11 repelling beads joined by 10 springs into a tree

Classical beads a to k move in a plane. Each of the springs ab, bc, cd, cf, cg, ch, ci, cj, ck, de has the energy r²/2, and each of the 55 pairs of beads adds 1/r, r being their distance. Springs can cross. Enclose the lowest energy E₀.

Bounds are rounded outwards (lower ones down, upper ones up), the best c down, and energies in other dimensions up. Unless stated otherwise, gaps come from the printed bounds.

For any w > 0, 1/r ≥ m(w) − wr²/2 with m = (3/2)w^(1/3), and equality at w = 1/r³. Giving each pair a weight w leaves Σ m(w) plus a quadratic form in the positions, with the matrix Ω = L − L(w), where L is the springs' graph Laplacian and L(w) that of the weights. So Ω ⪰ 0 proves E₀ ≥ Σ m(w).

Equal weights. The degrees are 1, 2, 8, 2, 1, 1, 1, 1, 1, 1, 1, and det(λ − L) = λ(λ − 1)⁵(λ² − 3λ + 1)(λ³ − 12λ² + 28λ − 11). Its lowest nonzero root, 0.382, must cover the eigenvalue 11w of L(w), so w = 0.03472 (rounded down) and E₀ ≥ 26.91.

Paths. There are 10, 30, 14, 1 pairs at graph distances D = 1, 2, 3, 4. Try w = c/D³. By Cauchy–Schwarz a pair's r² is at most D times the sum of r² along a shortest path, so it loads each spring there by c/D², shared equally among such paths. The loads, divided by c, are
bc cd: 1 + 8/4 + 8/9 + 1/16 = 3.9514
cf cg ch ci cj ck: 1 + 7/4 + 2/9 = 2.9722
ab de: 1 + 1/4 + 7/9 + 1/16 = 2.0903
Loads up to 1 keep Ω ⪰ 0, so c ≈ 0.2531. The unrounded c gives m ≈ 0.9488, 0.4744, 0.3163, 0.2372 and E₀ ≥ 28.38. Testing Ω directly allows c = 0.372, for 32.27.

Free weights. E is convex in the Gram matrix of the beads, so its minimum in 10 dimensions is easy to find, and its unrounded distances give the best w, here rounded down.
pairs | D | r | w | m | r in 2D
ab de | 1 | 1.252 | 0.509 | 1.1977 | 1.27
bc cd | 1 | 1.817 | 0.166 | 0.8244 | 2.10
cf cg ch ci cj ck | 1 | 1.496 | 0.298 | 1.0019 | 1.31–1.72
ac ce | 2 | 3.069 | 0.0345 | 0.4883 | 3.37
bd | 2 | 2.980 | 0.0378 | 0.5034 | 4.21
bf bg bh bi bj bk df dg dh di dj dk | 2 | 2.518 | 0.0626 | 0.5956 | 1.46–3.19
fg fh fi fj fk gh gi gj gk hi hj hk ij ik jk | 2 | 2.240 | 0.0889 | 0.6695 | 1.26–3.44
ad be | 3 | 4.079 | 0.0147 | 0.3674 | 5.48
af ag ah ai aj ak ef eg eh ei ej ek | 3 | 3.605 | 0.0213 | 0.4158 | 2.58–4.42
ae | 4 | 5.058 | 0.00772 | 0.2965 | 6.75
Ω has the diagonal 0.306, 0.897, 5.811, 0.897, 0.306, 0.09, 0.09, 0.09, 0.09, 0.09, 0.09, and exact elimination finds only the positive pivots 0.306, 0.110, 0.283, 0.296, 0.0008, 0.0007, 0.0006, 0.0006, 0.0005, 0.0004. So E₀ ≥ 34.74. Weights of 14 digits (<0.01 s) give 34.75, and with the best of 150 descents in 2D,
34.75 ≤ E₀ ≤ 37.33.

Relative to the upper bound, the gap is 28% with equal weights, 24% with paths, 14% with the best c and 6.9% with free weights. The relaxed optimum spans 7 dimensions (numerically), with Σx² = 17.2, 8.13, 2.51, 2.51, 2.51, 2.51, 2.51 along its principal axes. The trial has Σx² = 35.3, 9.14. Of the gap, from unrounded values, 0.5% is the quadratic form Ω, and the tangents lose 99.5%, led by the rows of fg (46.5%), bf (30.7%) and af (9.7%). The best energies found in 1D (45.31) and in 3D (35.60) obey the same bound.